Bounds on the addition energy of a 10-site piece of the triangular lattice in the Hubbard model

The sites, with one orbital each, lie on a triangular grid:

       1
 2   3   4       5
       6   7   8   9
        10

The 14 nearest-neighbour bonds are 2–3–4, 6–7–8–9, 1–3, 1–4, 3–6, 4–6, 4–7, 5–8, 5–9, 6–10 and 7–10. The Hamiltonian is H = −t Σ hᵢⱼ + U Σ nᵢ↑nᵢ↓, where hᵢⱼ = Σσ (c†ᵢσ cⱼσ + h.c.) hops along a bond. Here t = 1 and U = 2, so energies are in units of t.

E(N) is the lowest energy of this finite lattice model with N electrons and any spin. We bound Δ = E(10) + E(8) − 2E(9).

Bounds are rounded outwards (lower ones down, upper ones up). Differences and percentages come from the printed numbers.

The one-electron levels are −3.3060, −2.1200, −1.3498, −0.3176, 0.3504, 0.6142, 1, 1.2095, 1.8897 and 2.0296, so nine free electrons leave an open shell, with one in the orbital at 0.3504. Site by site, the frontier orbital is (0.07, −0.32, 0.11, −0.14, 0.31, 0.34, −0.48, −0.42, 0.31, 0.38) at 0.3504.

energy | N = 8 | N = 9 | N = 10 | second difference
free electrons | −14.1868 | −13.8364 | −13.4860 | 0.0000
least interaction energy | 0 | 0 | 0 | 0
best determinant found (upper bounds) | −10.876 | −9.779 | −8.438 | 0.244
Lanczos vector (upper bounds) | −11.434 | −10.366 | −9.098 | 0.200

The Lanczos vectors have spins 0, 1/2 and 0. To prove Δ > 0, lower bounds on E(8) and E(10) must add up to more than 2×(−10.366) = −20.732. For each N we minimize ⟨H⟩ over moments for which ⟨A†B⟩ is a positive semidefinite matrix and ⟨A†(Σnᵢ − N)⟩ = 0, averaging over the symmetry (5↔9), and verify the dual solution in interval arithmetic. For N = 9 every multiplet has a member with total Sᶻ = ½, so that is fixed too. Rung 0 draws A and B from 1, cᵢσ, nᵢ, nᵢ↑nᵢ↓, cᵢ↑cᵢ↓ and the spins Sᵢ, and each later rung adds a family, all together with adjoints, spin-rotated images and i ↔ j.

rung | added | most moments | seconds | E(8) ≥ | E(9) ≥ | E(10) ≥ | Δ ≥ | Δ ≤
0 | – | 505 | 0.2 | −14.118 | −13.698 | −12.979 | −6.365 | 6.864
1 | nᵢ↓cᵢ↑ on the 10 sites | 725 | 0.3 | −11.931 | −11.000 | −9.932 | −1.131 | 1.468
2 | Sᶻᵢcⱼ↑ + S⁻ᵢcⱼ↓ on the 14 bonds | 1998 | 3.1 | −11.581 | −10.571 | −9.350 | −0.199 | 0.610
3 | Sᶻᵢcₖ↑ + S⁻ᵢcₖ↓ on the 13 pairs i, k two bonds apart | 4208 | 22 | −11.518 | −10.500 | −9.269 | −0.055 | 0.468

No rung decides the sign of Δ, which the trial states put at 0.200. The last brackets on the three energies are 0.084, 0.134 and 0.171 wide, which makes that on Δ 0.523 wide, or 262% of the trial states' |Δ|.

Rung 2 gives these bounds when it is told less about the sector.

rung 2 with | E(8) ≥ | E(9) ≥ | E(10) ≥ | Δ ≥ | Δ ≤
no condition on Sᶻ | −11.581 | −10.613 | −9.350 | −0.199 | 0.694
only ⟨Σnᵢ⟩ = N | −11.581 | −10.613 | −9.350 | −0.199 | 0.694

These are some of the last rung's uncertified moments, with the symmetry-averaged trial states' in brackets.

moment | N = 8 | N = 9 | N = 10
⟨n₁⟩ | 0.866 (0.871) | 0.935 (0.903) | 1.024 (0.975)
⟨n₂⟩ | 1.001 (1.025) | 1.085 (1.125) | 1.197 (1.230)
⟨n₃⟩ | 0.910 (0.924) | 0.960 (0.973) | 1.013 (1.011)
⟨n₄⟩ | 0.818 (0.835) | 0.864 (0.864) | 0.924 (0.894)
⟨n₅⟩ | 0.687 (0.679) | 0.796 (0.803) | 0.889 (0.898)
⟨n₆⟩ | 0.712 (0.702) | 0.819 (0.814) | 0.926 (0.911)
⟨n₇⟩ | 0.798 (0.787) | 0.943 (0.945) | 1.068 (1.113)
Σ⟨nᵢ↑nᵢ↓⟩ | 1.006 (1.077) | 1.290 (1.391) | 1.677 (1.787)

Around other electron numbers, rung 2 gives:

N | E(N) ≥ | E(N) ≤ | Δ ≥ | trial Δ | Δ ≤
5 | −11.189 | −11.141 | – | – | –
6 | −12.059 | −12.010 | 0.756 | 0.874 | 0.972
7 | −12.075 | −12.005 | 0.370 | 0.566 | 0.706
8 | −11.581 | −11.434 | 0.222 | 0.497 | 0.791
9 | −10.571 | −10.366 | −0.199 | 0.200 | 0.610
10 | −9.350 | −9.098 | −0.088 | 0.361 | 0.865
11 | −7.713 | −7.469 | −0.190 | 0.367 | 0.855
12 | −5.778 | −5.473 | −0.296 | 0.135 | 0.745
13 | −3.529 | −3.342 | – | – | –